Ground-state phase diagram of the hard-core lattice gas on the stacked triangular lattice

The infinite stacked triangular lattice consists of the integer points (x, y, z), with metric R² = x² + xy + y² + 2z². Each site has an occupation n = 0 or 1, and H = Σ V nᵢnⱼ − Σ μ nᵢ, counting each pair once, with couplings labelled by symmetry class. No two particles may form a pair of class 1 or 2.

class | R² | example | pairs per site
1 | 1 | (0,0,0) to (1,0,0) | 3
2 | 2 | (0,0,0) to (0,0,1) | 1
3′ | 3 | (0,0,0) to (1,1,0), Δz = 0 | 3
4 | 4 | (0,0,0) to (2,0,0) | 3

Bound the ground-state energy per site, E₀, for all real V₃′, V₄ and μ.

With spatial averages θ = ⟨n⟩ and P = ⟨nᵢnⱼ⟩, the energy per site is E = −μθ + 3V₃′P₃′ + 3V₄P₄. An inequality that holds in every state of a small cluster can be averaged over all the cluster's symmetry images. That makes it a linear constraint on these moments in any configuration, periodic or not. Below, a, b, c, … are the values on a cluster's sites, in order, and brackets give the classes of their pairs.

On the right triangle a (0,0,0), b (2,0,0), c (0,1,0) [ac excluded; bc in class 3′; ab in 4], the integer N = a−b+c has ⟨N⟩ = θ and ⟨N²⟩ = 3θ − 2P₃′ − 2P₄, so N(N−1) ≥ 0 gives L₁ = θ − P₃′ − P₄ ≥ 0.
On the 5-site cluster a (0,0,0), b (1,0,0), c (2,0,0), d (0,1,0), e (1,1,0) [ab, ad, bc, bd, be, ce, de excluded; ae, cd in 3′; ac in 4], N = a+b+c+d+e has ⟨N⟩ = 5θ and ⟨N²⟩ = 5θ + 4P₃′ + 2P₄, so (N−1)(N−2) ≥ 0 gives L₂ = 1 − 5θ + 2P₃′ + P₄ ≥ 0.
On a (0,0,0), b (1,0,0), c (2,0,0), d (0,1,0), e (1,1,0), f (0,2,0) [ab, ad, bc, bd, be, ce, de, df, ef excluded; ae, bf, cd in 3′; ac, af, cf in 4], N = a+b+c+d+e+f has ⟨N⟩ = 6θ and ⟨N²⟩ = 6θ + 6P₃′ + 6P₄, so (N−1)(N−2) ≥ 0 gives L₃ = 1 − 6θ + 3P₃′ + 3P₄ ≥ 0.
On the centred hexagon a (1,0,0), b (2,0,0), c (0,1,0), d (1,1,0), e (2,1,0), f (0,2,0), g (1,2,0) [ab, ac, ad, bd, be, cd, cf, de, df, dg, eg, fg excluded; ae, af, bc, bg, cg, ef in 3′; ag, bf, ce in 4], N = a+b+c+d+e+f+g has ⟨N⟩ = 7θ and ⟨N²⟩ = 7θ + 12P₃′ + 6P₄, so (N−1)(N−2) ≥ 0 gives L₄ = 1 − 7θ + 6P₃′ + 3P₄ ≥ 0.

These, with the obvious P₃′ ≥ 0 and P₄ ≥ 0, enclose a polytope with 6 vertices. As E is linear, its least value at a vertex bounds E₀ from below.

vertex | k with Lₖ = 0 | θ | P₃′ | P₄ | E
I | 1 | 0 | 0 | 0 | 0
II | 1, 2, 3 | 1/3 | 1/3 | 0 | (3V₃′ − μ)/3
III | 2, 3, 4 | 1/4 | 1/12 | 1/12 | (V₃′ + V₄ − μ)/4
IV | 1, 2, 4 | 1/4 | 0 | 1/4 | (3V₄ − μ)/4
V | 3, 4 | 1/5 | 1/15 | 0 | (V₃′ − μ)/5
VI | 4 | 1/7 | 0 | 0 | −μ/7

Periodic structures realize these:
I: the empty lattice.
II: particles only where x − y − z ≡ 0 mod 3 (3-site cell, space group R-3m).
III: particles only where 2x + y + 2z ≡ 0 mod 4 (4-site cell, space group Cmmm).
IV: particles only at (0,0,0), with periods (1,0,1), (1,0,−1), (0,2,0) (4-site cell, space group Fmmm).
V: particles only where x + 2y − z ≡ 0 mod 5 (5-site cell, space group C2/m).
VI: particles only where 2x − y − 2z ≡ 0 mod 7 (7-site cell, space group P-1).

As all 6 are realized, the bound is always exact. A realized vertex is a ground state wherever no adjacent vertex (in brackets) is lower:
I: 3V₃′ ≥ μ (II), 3V₄ ≥ μ (IV), μ ≤ 0 (VI).
II: μ ≥ 3V₃′ (I), 3V₄ + μ ≥ 9V₃′ (III), 9V₄ + μ ≥ 12V₃′ (IV), μ ≥ 6V₃′ (V).
III: 9V₃′ ≥ 3V₄ + μ (II), 2V₄ ≥ V₃′ (IV), μ ≥ V₃′ + 5V₄ (V).
IV: μ ≥ 3V₄ (I), 12V₃′ ≥ 9V₄ + μ (II), V₃′ ≥ 2V₄ (III), μ ≥ 7V₄ (VI).
V: 6V₃′ ≥ μ (II), V₃′ + 5V₄ ≥ μ (III), 2μ ≥ 7V₃′ (VI).
VI: μ ≥ 0 (I), 7V₄ ≥ μ (IV), 7V₃′ ≥ 2μ (V).

The last table starts from the box in which each moment has its own range, and admits the Lₖ by cluster size. It counts the region's vertices and those that a structure realizes. The searches whose results were kept took 0.03 s, with candidate clusters and inequalities already listed.

inequalities | vertices | realized | relative volume
none | 8 | 1 | 416
up to 3 sites | 4 | 1 | 69.4
up to 5 sites | 4 | 3 | 1.16
up to 6 sites | 5 | 3 | 1.07
up to 7 sites | 6 | 6 | 1.00